Eleven impenetrable particles of unequal masses

Point particles of masses 4, 4, 6, 6, 6, 4, 1, 6, 6, 1 and 6 keep that order in a hard box of length 1. H = −Σ(1/mᵢ)∂ᵢ², and ψ vanishes at every contact, so this is a billiard in an 11-simplex. Bound its ground energy E, in units of π².

Bounds are rounded outwards (lower ones down, upper ones up). Percentages come from the printed bounds.

Equal masses m are free fermions with E = 506/m, and adding mass lowers E, so 253/3 ≤ E ≤ 506.

Let s₀, …, s₁₁ be the gaps. Their product φ is positive, and its local energy Hφ/φ, whose minimum is a lower bound (Barta), is 1/(2s₀s₁) + 1/(2s₁s₂) + 1/(3s₂s₃) + 1/(3s₃s₄) + 1/(3s₄s₅) + 1/(2s₅s₆) + 2/(s₆s₇) + 1/(3s₇s₈) + 1/(3s₈s₉) + 2/(s₉s₁₀) + 1/(3s₁₀s₁₁). Apply AM–GM with the weights (5, 4, 3, 3, 3, 3, 8, 3, 3, 8, 4)/47. The resulting monomial is least at s = (5, 9, 7, 6, 6, 6, 11, 11, 6, 11, 12, 4)/94, so π²E ≥ 8×47³/(4⁴·5⁵·6²⁴·7⁷·8¹⁶·9⁹·11³³·12¹⁵·16⁴·18¹⁵·20⁵·24⁴)^(1/47), or E ≥ 89.43.

Dropping the kinetic energy of every (k + 1)-th particle turns it into a wall that may stand anywhere. A block between walls costs e/length², and by Hölder the blocks together cost at least (Σ∛e)³. Unequal blocks are triangles and tetrahedra, certified by finite elements. Their e and all cube roots are rounded down.

k | frozen particles | blocks' masses and e | cost
1 | 1, 3, 5, 7, 9, 11 | (4) 1/4; (6) 1/6; (4) 1/4; (6) 1/6; (1) 1 | (0.629 + 0.550 + 0.629 + 0.550 + 1)³ ≥ 37.86
1 | 2, 4, 6, 8, 10 | (4) 1/4; (6) 1/6; (6) 1/6; (1) 1; (6) 1/6; (6) 1/6 | (0.629 + 0.550 + 0.550 + 1 + 0.550 + 0.550)³ ≥ 56.13
2 | 1, 4, 7, 10 | (4, 6) 1.031; (6, 4) 1.031; (6, 6) 5/6; (6) 1/6 | (1.010 + 1.010 + 0.941 + 0.550)³ ≥ 43.28
2 | 2, 5, 8, 11 | (4) 1/4; (6, 6) 5/6; (4, 1) 2.812; (6, 1) 2.475 | (0.629 + 0.941 + 1.411 + 1.352)³ ≥ 81.35
2 | 3, 6, 9 | (4, 4) 5/4; (6, 6) 5/6; (1, 6) 2.475; (1, 6) 2.475 | (1.077 + 0.941 + 1.352 + 1.352)³ ≥ 105.2
3 | 1, 5, 9 | (4, 6, 6) 2.713; (4, 1, 6) 5.466; (1, 6) 2.475 | (1.394 + 1.761 + 1.352)³ ≥ 91.55
3 | 2, 6, 10 | (4) 1/4; (6, 6, 6) 7/3; (1, 6, 6) 5.220; (6) 1/6 | (0.629 + 1.326 + 1.734 + 0.550)³ ≥ 76.17
3 | 3, 7, 11 | (4, 4) 5/4; (6, 6, 4) 2.713; (6, 6, 1) 5.220 | (1.077 + 1.394 + 1.734)³ ≥ 74.35
3 | 4, 8 | (4, 4, 6) 3.062; (6, 4, 1) 5.678; (6, 1, 6) 4.941 | (1.452 + 1.784 + 1.703)³ ≥ 120.4

Each particle moves in k of its k + 1 rows, so E ≥ 37.86 + 56.13 ≥ 93.99, E ≥ (43.28 + 81.35 + 105.2)/2 ≥ 114.9 and E ≥ (91.55 + 76.17 + 74.35 + 120.4)/3 ≥ 120.8. From above, try Πsᵃ, with a power a for each gap.

gap | adjacent Σ1/m | a | Σ(1/m)/(2a − 1) | mean s
s₀ | 1/4 | 1 | 1/4 | 3/45 = 0.067
s₁ | 1/4 + 1/4 = 1/2 | 5/4 | 1/3 | 3.5/45 = 0.078
s₂ | 1/4 + 1/6 = 5/12 | 5/4 | 5/18 | 3.5/45 = 0.078
s₃ | 1/6 + 1/6 = 1/3 | 5/4 | 2/9 | 3.5/45 = 0.078
s₄ | 1/6 + 1/6 = 1/3 | 5/4 | 2/9 | 3.5/45 = 0.078
s₅ | 1/6 + 1/4 = 5/12 | 5/4 | 5/18 | 3.5/45 = 0.078
s₆ | 1/4 + 1 = 5/4 | 7/4 | 1/2 | 4.5/45 = 0.100
s₇ | 1 + 1/6 = 7/6 | 7/4 | 7/15 | 4.5/45 = 0.100
s₈ | 1/6 + 1/6 = 1/3 | 5/4 | 2/9 | 3.5/45 = 0.078
s₉ | 1/6 + 1 = 7/6 | 7/4 | 7/15 | 4.5/45 = 0.100
s₁₀ | 1 + 1/6 = 7/6 | 7/4 | 7/15 | 4.5/45 = 0.100
s₁₁ | 1/6 | 1 | 1/6 | 3/45 = 0.067

With Σ(2a + 1) = 45 and the fourth column's sum, Dirichlet's integral gives π²E ≤ 44×43×(697/180)/4. A polynomial factor improves on it:

degree | terms | E ≤ | excess over 120.8 | time
0 | 1 | 185.6 | 54% | 8 ms
1 | 12 | 181.4 | 50% | 9 ms
2 | 78 | 166.2 | 38% | 20 ms
3 | 364 | 161.9 | 34% | 0.4 s

So 120.8 ≤ E ≤ 161.9, where the lower bound is that of k = 3. The last trial state has the mean gaps (0.065, 0.080, 0.076, 0.071, 0.072, 0.077, 0.109, 0.107, 0.072, 0.106, 0.106, 0.059).